Magnetization steps of spins 1/2 on a trivalent cage of 4 triangles and 6 hexagons

All 16 sites have spin s = 1/2. H = Σ J Sᵢ·Sⱼ over 24 bonds:
J = 1 on the path 1–2–…–16, 1–7, 1–16, 2–4, 3–13, 5–11, 6–8, 9–15, 10–12, 14–16
Bound the lowest energy E(S) of each total spin. With M the total Sᶻ, which M are provably the ground state's in H − hM?

Bounds on E(S) are rounded outwards (lower ones down, upper ones up), and the largest ε is rounded up. Gaps, steps and percentages come from the printed numbers.

The polarized state has E(8) = 24×0.25 = 6. A magnon Σ uᵢS⁻ᵢ lowers this by ε if εuᵢ = Σⱼ J sⱼ(uᵢ − uⱼ). Here Σⱼ J sⱼ is 1.5 on every site, which leads to ε(ε − 1)³(ε − 2)⁶(ε² − 3ε + 1)³ = 0. The largest ε is the top root of ε² − 3ε + 1, just under 2.6181 (3-fold). Magnons are bosons whose hard cores and SᶻSᶻ repulsion (J > 0) only raise the energy, so E(8 − k) ≥ 6 − 2.6181k, and ε is the saturation field.

For S = 4, split H − 2.7M into solvable pieces and their symmetry images, whose minima add up to a lower bound. S(A) sums the spins on the sites A, and a ⊗ b → c gives the sizes of two spins and of their sum. M′ is a piece's own M:
  0.6 S₁·S₂ − 0.6M′ is least at 1/2 ⊗ 1/2 → 0: 0.6×(−0.75) − 0.6×0 = −0.45 [12 images]
  0.2 S₁·S(2,7) − 0.3M′ is least at 1/2 ⊗ 1 → 1/2: 0.2×(−1) − 0.3×(1/2) = −0.35 [12 images]
  0.5 S(2,3,4)² − 1.5M′ is least at spin 1/2: 0.5×0.75 − 1.5×(1/2) = −0.375; likewise S(6,7,8)², S(10,11,12)² and S(14,15,16)²
Bonds in several pieces get their full J: 0.6 + 2×0.2 = 1 on 1–2 (and bonds equivalent by symmetry). The pieces' fields total 3×0.6 + 3×0.3 = 2.7 on 1, 5, 9, 13; 1.5 + 0.6 + 2×0.3 = 2.7 on 2, 3, 4, 6, 7, 8, 10, 11, 12, 14, 15, 16. Subtract the squares' s(s+1) terms, 4.5. The sum is −12×0.45 − 12×0.35 − 4×0.375 − 4.5 = −15.6, so at M = S, E(S) ≥ −15.6 + 2.7S.

A moment bound minimizes ⟨H⟩ requiring only ⟨O†O⟩ ≥ 0 for spin polynomials O of a given degree (at degree 3, scalars and vectors on connected sites), and that S² acts as S(S+1) in the moments used. From degree 2 it also uses two facts about a sector's lowest state: ⟨[H, Sᵢ·Sⱼ×Sₖ]⟩ = 0, and ⟨[O, [H, O]]⟩ ≥ 0 for O = Σ c Sᵢ·Sⱼ. At S = 4 the sizes are 9 (<0.1 s), 269 (0.4 s) and 598 (0.9 s) moments. Certified bounds on E(S), with the pieces retuned for each S:
S | multiplets | magnons ≥ | pieces ≥ | degree 1 ≥ | degree 2 ≥ | degree 3 ≥ | trial ≤
7 | 15 | 3.381 | 3.300 | −4.141 | 3.277 | 3.377 | 3.382
6 | 104 | 0.763 | 0.600 | −6.397 | 0.540 | 0.729 | 0.814
5 | 440 | −1.855 | −2.100 | −8.324 | −1.939 | −1.709 | −1.500
4 | 1260 | −4.473 | −4.800 | −9.925 | −4.081 | −3.893 | −3.748
3 | 2548 | −7.091 | −7.250 | −11.203 | −5.684 | −5.540 | −5.182
2 | 3640 | −9.709 | −8.000 | −12.159 | −6.816 | −6.698 | −6.371
1 | 3432 | −12.327 | −8.000 | −12.795 | −7.445 | −7.281 | −7.105
0 | 1430 | −14.945 | −8.000 | −13.113 | −7.560 | −7.382 | −7.242

Relative to the spectrum's width, about 6 + 7.242 = 13.242, the worst gaps to the trial energies are 58% for magnons (at S = 0), 16% for pieces (at S = 3), 57% for degree 1 (at S = 7), 3.8% for degree 2 (at S = 3) and 2.7% for degree 3 (at S = 3).

M = S is lowest wherever its trial energy − hS is below the lower bound − hS′ of every other spin S′. That proves these steps below saturation:
  M = 1 between h = −7.105 + 7.382 = 0.277 and −6.698 + 7.105 = 0.407
  M = 4 between h = −3.748 + 5.54 = 1.792 and −1.709 + 3.748 = 2.039
  M = 6 between h = 0.814 + 1.709 = 2.523 and 3.381 − 0.814 = 2.567
The widest of these, at 1/2 of the full M, spans 9.4% of the saturation field. The table leaves M = 0, 2, 3, 5 and 7 undecided.